Metropolis dynamics of the ferromagnetic Ising chain in a field

Each site of an infinite chain has a spin + or −. A configuration's weight has a factor 9 for each pair of equal neighbours and 6 for each + spin. Each site flips at the rate min(1, new weight/old weight). Bound the generator's gap Δ in equilibrium.

All bounds are rounded outwards (lower ones down, upper ones up), and the certificate's g − Σa is rounded down. The percentage width comes from the printed bounds, as does the percentage after “at least”, which is rounded down.

Minus the generator is H = Σhᵢ, where hᵢ flips site i (the dot), and is a projector times the sum g of its two rates:
context | + → − | − → + | g
+·+ | 1/486 | 1 | 487/486
+·− −·+ | 1/6 | 1 | 7/6
−·− | 1 | 2/27 | 29/27

Path coupling gives Δ ≥ κ if a one-site difference between two copies always heals faster, by κ, than it spreads. It spreads to a neighbour at the difference of that neighbour's two flip rates. The worst contexts, one for each net rate:
context | healing rate | spreading rates at offsets −1,1 | net
++·−− | 7/6 | 40/243, 25/27 | 37/486
++·+− | 487/486 | 40/243, 5/6 | 1/243
−+·−− | 7/6 | 5/6, 25/27 | −16/27
−+·+− | 487/486 | 5/6, 5/6 | −323/486
−−·−− | 29/27 | 25/27, 25/27 | −7/9
So it fails.

On 2 free sites (in parentheses) between fixed ones, the nonzero blocks of H are
+(++,+−,−+,−−)+: [[2,−1,−1,0], [−486,567,0,−81], [−486,0,567,−81], [0,−486,−486,972]]/486, characteristic polynomial x(6x − 7)(1458x² − 4623x + 2929), eigenvalues 0, 0.875, 7/6, 2.30
+(++,+−,−+,−−)− (and 1 more with this spectrum): [[82,−81,−1,0], [−486,567,0,−81], [−486,0,972,−486], [0,−486,−36,522]]/486, eigenvalues 0, 0.773, 1.54, 2.09
−(++,+−,−+,−−)−: [[18,−9,−9,0], [−54,108,0,−54], [−54,0,108,−54], [0,−4,−4,8]]/54, characteristic polynomial x(x − 2)(81x² − 201x + 43), eigenvalues 0, (67 − √2941)/54, 2, (67 + √2941)/54

On 3 free sites, the slowest blocks of H are
+(+++,++−,+−+,+−−,−++,−+−,−−+,−−−)− (and 1 more with this spectrum): [[83,−81,−1,0,−1,0,0,0], [−486,568,0,−81,0,−1,0,0], [−486,0,1053,−486,0,0,−81,0], [0,−486,−36,603,0,0,0,−81], [−486,0,0,0,648,−81,−81,0], [0,−486,0,0,−486,1458,0,−486], [0,0,−486,0,−486,0,1458,−486], [0,0,0,−486,0,−36,−36,558]]/486, eigenvalues 0, 0.623, 1.10, 1.27, 1.71, …
−(+++,++−,+−+,+−−,−++,−+−,−−+,−−−)−: [[163,−81,−1,0,−81,0,0,0], [−486,648,0,−81,0,−81,0,0], [−486,0,1458,−486,0,0,−486,0], [0,−486,−36,1008,0,0,0,−486], [−486,0,0,0,648,−81,−81,0], [0,−486,0,0,−486,1458,0,−486], [0,0,−36,0,−486,0,1008,−486], [0,0,0,−36,0,−36,−36,108]]/486, eigenvalues 0, 0.144, (92 − √886)/54, 1.31, 2.12, …

A short certificate, checked exactly, is M = 0.5{h₁,h₂} + 0.5{h₃,h₄} + 0.5{h₁,h₃} + 0.5{h₂,h₄} + {h₁,h₄} + ΣᵢΣ_P aᵢ(P) g(P) Pᵢ ≥ 0, where h = Σg(P) P, with one projector P for each context:
context | g | a₁, a₂, a₃, a₄ | g − Σa
+·+ | 487/486 | 0.3, 0.05, 0, 0.41 | 0.242
+·− | 7/6 | 0, 0.3, 0.15, 0.47 | 0.246
−·+ | 7/6 | 0.48, 0.15, 0.3, −0.01 | 0.246
−·− | 29/27 | −0.1, 0.5, 0.5, −0.07 | 0.244
The anticommutators have total weight 1 at each distance up to 3, as in H², and farther terms commute and have products ≥ 0. So the translates of M add up to at most H² − 0.242H, and Δ ≥ 0.242.

The transfer matrix on +, − is [[54,1], [6,9]]. From x² − 63x + 480 = 0 its top eigenvalue is (63 + √2049)/2, with left vector (1, 0.02216) and right (1, 0.1329). Unrounded, these give P(++) = 0.99461, P(+−) = 0.00245, P(−+) = 0.00245, P(−−) = 0.00049.

Upper bounds. A test function Σₓe^(ikx)uₓ gives Δ ≤ f/S, its Dirichlet form over its variance, per site. Below, [w] is 1 where the string w occurs and 0 elsewhere. For u = spin at k = 0, f sums probability × rate × |change|² over one direction of each move that contributes: +(−→+) 0.00245 × 1 × 4; −(−→+)+ 0.000407 × 1 × 4; −(−→+)− 0.0000812 × 2/27 × 4. S is the Fourier sum of the covariances at all distances, and both come from unrounded values. The best few distinct bounds from each length of string, with k the best multiple of π/2 or π/3 for each u:
u | mean | covariance at distance 0, 1, … | k | S | f | Δ ≤
spin | 0.994 | 0.0117, 0.00192, 0.000314 | 0 | 0.01630 | 0.01145 | 0.703
[++] | 0.995 | 0.00536, 0.00291, 0.000477 | 0 | 0.01233 | 0.008980 | 0.729
[+−] | 0.00245 | 0.00244, −6.00×10⁻⁶, −9.82×10⁻⁷ | 0 | 0.00243 | 0.00205 | 0.844
[+++] | 0.992 | 0.00777, 0.00533, 0.00290 | 0 | 0.02536 | 0.01914 | 0.755
[++−] | 0.00244 | 0.00244, −5.97×10⁻⁶, −5.97×10⁻⁶ | 0 | 0.002410 | 0.002034 | 0.844
[++++] | 0.990 | 0.0102, 0.00773, 0.00530, 0.00289 | 0 | 0.04313 | 0.03328 | 0.772
Optimizing u on 2, 3, 4, 7, 9 sites (2, 4, 8, 64, 256 parameters, 0.6 s) gives Δ ≤ 0.703, 0.693, 0.689, 0.687, 0.687 at k = 0.

Lower bounds. Let εₘ be the least nonzero level of m consecutive terms with the worst fixed boundary. Terms more than 1 apart commute, so their products are ≥ 0, and ‖h‖ ≤ 7/6. Squaring the block and adding its translates, as Knabe did, then gives Δ ≥ (mεₘ − 7/6)/(m − 1). Gosset and Mozgunov's weights j(m + 1 − j) on the terms give (75/77)(ε₈ − 7/90) at m = 8. More flexibly, a semidefinite program makes Σᵢⱼhᵢhⱼ/(m − |i − j|) − γΣhᵢ/m + Y⊗1 − 1⊗Y ≥ 0 on the block, where Y acts on the excited states of m − 1 terms, within each class of strings that they connect. Over all translates Y cancels and only distant products are missing, so H² ≥ γH and Δ ≥ γ.
m | largest matrix | εₘ ≥ | that boundary | Knabe | Gosset–Mozgunov | unknowns in Y | γ | seconds
2 | 4 | 0.2364 | −…− | none | none | 4 | fails (≈ −0.18) | 0.01
3 | 8 | 0.1437 | −…− | none | none | 24 | 0.131 | 0.03
4 | 16 | 0.1530 | −…− | none | none | 112 | 0.274 | 0.05
5 | 32 | 0.1859 | −…− | none | 0.0210 | 480 | 0.376 | 0.2
6 | 64 | 0.2259 | −…− | 0.0377 | 0.104 | 1984 | 0.468 | 3
7 | 128 | 0.2682 | −…− | 0.118 | 0.170 | 8064 | 0.558 | 94
8 | 256 | 0.3114 | −…− | 0.189 | 0.227 | – | not run | 0.1

What mattered at m = 6. Each version of that inequality is limited by a worst block state (uncertified), whose products at distance 0, 1, … add up to about the best γ, in units of its energy. With Y = 0 it has 5, 19, 26, 26, 19, 5% of its energy on successive terms, whereas Y forces equal shares.
version | % of its energy in the leading contexts | products by distance | γ
Y = 0 | −·−: 42, +·−: 28, −·+: 28, +·+: 2 | 1.125, −1.266, 0.201, 0.058, 0.022, 0.004 | 0.144
no products beyond distance 1 | −·−: 47.8, +·−: 25.6, −·+: 25.6, +·+: 1.0 | 1.121, −1.288 | none
full | −·−: 55, +·−: 22, −·+: 22, +·+: 1 | 1.115, −1.220, 0.286, 0.123, 0.101, 0.064 | 0.468

So 0.558 ≤ Δ ≤ 0.687, a width of 19% of the upper bound. The level ε₈ ≤ 0.3115, with 5, 13, 16, 16, 16, 16, 13, 5% of its energy on successive terms, lies at least 44% below Δ: the ends put it inside the bulk gap.